Spectral gap of wires joined as a complete graph K₅

The wires are AB, AC, AD, AE, BC, BD, BE, CD, CE, DE of length 1. The Hamiltonian is −d²/dx², with ψ continuous and outgoing slopes that add up to zero at each vertex, so λ₁ = 0. Bound the gap λ₂. Does an extra wire raise it or lower it?

Bounds are rounded outwards (lower ones down, upper ones up). Percentages and ratios come from the printed bounds.

The closed walk AEDCEBDACBA uses every wire once, so the graph can be cut open into a ring of length 10: λ₂ ≥ π²/25 ≥ 0.394.

From above, take ψ linear on each wire, with A = 0, B = −1, C = 0, D = 0, E = 1.

wire | ℓ | ∫ψ′² | ∫ψ | ∫ψ²
AB | 1 | 1 | −1/2 | 1/3
AC | 1 | 0 | 0 | 0
AD | 1 | 0 | 0 | 0
AE | 1 | 1 | 1/2 | 1/3
BC | 1 | 1 | −1/2 | 1/3
BD | 1 | 1 | −1/2 | 1/3
BE | 1 | 4 | 0 | 1/3
CD | 1 | 0 | 0 | 0
CE | 1 | 1 | 1/2 | 1/3
DE | 1 | 1 | 1/2 | 1/3
all | 10 | 10 | 0 | 7/3

Its mean is zero, so λ₂ ≤ 10/(7/3) = 30/7 ≤ 4.286.

On all such functions, ∫ψ′² − 4.2∫ψ² has the diagonal (−1.6, −1.6, −1.6, −1.6, −1.6) and the off-diagonals −1.7 for ℓ = 1. Of its pivots −1.60, 0.206, 0.152, 0.134, 0.125, one is negative, so these functions' gap exceeds 4.2. The rest of a general ψ vanishes at the vertices, adds its energy without a cross term, and costs at least π². By Cauchy–Schwarz, 1/λ₂ ≤ 1/4.2 + 1/π², so λ₂ ≥ 2.946. Dividing the wires into equal elements, the same two arguments give:

length | nodes | lower | upper | width/upper | time
1 | 5 | 2.98 | 4.29 | 31% | 1 ms
1/2 | 15 | 3.26 | 3.57 | 8.7% | 1 ms
1/4 | 35 | 3.312 | 3.384 | 2.1% | 2 ms
1/8 | 75 | 3.321 | 3.340 | 0.57% | 4 ms

On a wire of length ℓ, a solution of energy k² is fixed by its end values, which allows an exact count. The number of levels below k² is Σ⌊kℓ/π⌋ plus the number of negative Gaussian pivots of the vertex matrix with diagonal Σ cot kℓ and off-diagonals −1/sin kℓ.

Here every kℓ is below π, so only the pivots count.

k | pivots, A to E | count
1.8234 | −1.03, 0.00061, 0.00046, 0.00041, 0.00038 | 1
1.8235 | −1.03, −0.00019, −0.00014, −0.00012, −0.00012 | 5

The count alone gives 3.32478 ≤ λ₂ ≤ 3.32516, and its lower bound is 8.4 times the first one.

An extra wire adds both a connection and some length. The same count is repeated for five of the ten pairs of vertices, starting where the trial ψ differs most.

added | ℓ | trial ψ at its vertices | new λ₂ ≥ | new λ₂ ≤ | change of midpoint
BE | 1 | −1, 1 | 2.7921 | 2.7922 | −16%
BE | 3 | −1, 1 | 1.0966 | 1.0967 | −67%
BE | 8 | −1, 1 | 0.22756 | 0.22757 | −93%
AE | 1 | 0, 1 | 2.7921 | 2.7922 | −16%
AE | 3 | 0, 1 | 1.0966 | 1.0967 | −67%
AE | 8 | 0, 1 | 0.22756 | 0.22757 | −93%
BD | 1 | −1, 0 | 2.7921 | 2.7922 | −16%
BD | 3 | −1, 0 | 1.0966 | 1.0967 | −67%
BD | 8 | −1, 0 | 0.22756 | 0.22757 | −93%
DE | 1 | 0, 1 | 2.7921 | 2.7922 | −16%
DE | 3 | 0, 1 | 1.0966 | 1.0967 | −67%
DE | 8 | 0, 1 | 0.22756 | 0.22757 | −93%
AD | 1 | 0, 0 | 2.7921 | 2.7922 | −16%
AD | 3 | 0, 0 | 1.0966 | 1.0967 | −67%
AD | 8 | 0, 0 | 0.22756 | 0.22757 | −93%

Among these, the largest fall is 93%, for BE of length 8, AE of length 8, BD of length 8, DE of length 8 or AD of length 8.